Two unequal rooms joined by three doors

The hard box 0 < x < 17, 0 < y < 9 has a thin hard wall at x = 12, open for 0 < y < 2, 3 < y < 6 and 7 < y < 8. Bound the lowest levels of the continuum −∇².

Bounds, including those on the lowest level's shift, are rounded outwards (lower ones down, upper ones up). Gaps, percentages and the shift come from the printed numbers.

Without the wall, the first levels are 370π²/23409 = 0.1560 and 613π²/23409 = 0.2585. With the doors shut, the first is 25π²/1296 = 0.1903859. At energy E, the mode sin qy with q = mπ/9 has κ = √(q² − E), and with unit value at the wall and zero at both ends, its slope drops there by D = κ(coth 12κ + coth 5κ).

Weinstein's method lowers the levels by relaxing ψ = 0 on the wall to the single condition ∫gψ dy = 0. Take g = 7 on (2, 2.25), 4 on (2.25, 2.75), 12 on (2.75, 3), 12 on (6, 6.25), 4 on (6.25, 6.75), 6 on (6.75, 7), 4 on (8, 8.25) and 1 on (8.25, 9), so that G = ∫g sin qy dy = [7 cos(2q) − 3 cos(9q/4) + 8 cos(11q/4) − 12 cos(3q) + 12 cos(6q) − 8 cos(25q/4) + 2 cos(27q/4) − 6 cos(7q) + 4 cos(8q) − 3 cos(33q/4) − cos(9q)]/q. At E = 0.184:

m | κ | D | G | G²/D ≤
1 | 0.249305i | −1.5665 | 10.7122 | −73.25
2 | 0.5508 | 1.106 | −0.516 | 0.25
3 | 0.9553 | 1.911 | 6.400 | 21.44
4 | 1.3287 | 2.657 | −1.250 | 0.59
5 | 1.6918 | 3.3836 | −9.6342 | 27.44
6 | 2.050 | 4.100 | −1.671 | 0.69
7 | 2.4055 | 4.811 | 1.846 | 0.71
8 | 2.7594 | 5.519 | −1.251 | 0.29
9 | 3.112 | 6.224 | 7.967 | 10.20
10 | 3.464 | 6.928 | −0.400 | 0.03

The later terms add at most 9.82, for a total of at most −1.79. A negative total means that the constraint removes the one level below E, so λ₁ ≥ 0.184. From above, let ψ solve −∇²ψ = Eψ in each room. Across the doors it is piecewise linear, with 0 at the ends and 1 at 1, 2 at 1.5, 5 at 3.5, 6 at 4.5, 4 at 5.5 and 1 at 7.5. Its transform is F = [−sin(q) + 6 sin(3q/2) − 4 sin(2q) − 10 sin(3q) + 9 sin(7q/2) + 3 sin(9q/2) + 6 sin(11q/2) − 8 sin(6q) − 2 sin(7q) + 4 sin(15q/2) − 2 sin(8q)]/q². At E = 0.186:

m | κ | D | F | F²D ≤
1 | 0.2532845i | −2.391 | 13.329 | −424.7
2 | 0.5490 | 1.103 | 1.234 | 1.7
3 | 0.9543 | 1.909 | −7.563 | 109.2
4 | 1.328 | 2.656 | 0.416 | 0.5
5 | 1.691 | 3.382 | 6.592 | 147.0
6 | 2.0495 | 4.099 | 1.185 | 5.8
7 | 2.405 | 4.810 | −1.360 | 8.9
8 | 2.759 | 5.518 | −0.367 | 0.8
9 | 3.112 | 6.224 | −2.229 | 31.0
10 | 3.464 | 6.928 | −0.218 | 0.4

The later terms add at most 47.7, for a total of at most −71.7. This has the sign of ∫|∇ψ|² − Eψ², so λ₁ ≤ 0.186. With several functions of each kind the sums become matrices, whose negative eigenvalues count the levels. The first row below starts afresh, with a constant g on each piece of wall and a single hat function in each door, and later rows subdivide these, most finely near the wall's tips.

functions g, ψ | λ₁ | λ₂ | λ₃ | λ₄ | λ₁'s gap/shift | time
3, 3 | 0.1835 to 0.1864 | 0.353 to 0.373 | 0.453 to 0.470 | 0.5534 to 0.5551 | 49% | 0.1 s
11, 11 | 0.18415 to 0.18481 | 0.3573 to 0.3620 | 0.4559 to 0.4592 | 0.5537 to 0.5542 | 11% | 0.2 s
22, 24 | 0.18437 to 0.18454 | 0.3589 to 0.3602 | 0.4569 to 0.4579 | 0.5538 to 0.5540 | 2.9% | 0.3 s
49, 53 | 0.184444 to 0.184458 | 0.3594 to 0.3596 | 0.4573 to 0.4575 | 0.5538 to 0.5539 | 0.24% | 0.8 s

The shift of λ₁ from the shut room is 0.005927 to 0.005942, and the table divides by the first. That is 17% of what removing the wall would give, with 67% of it open.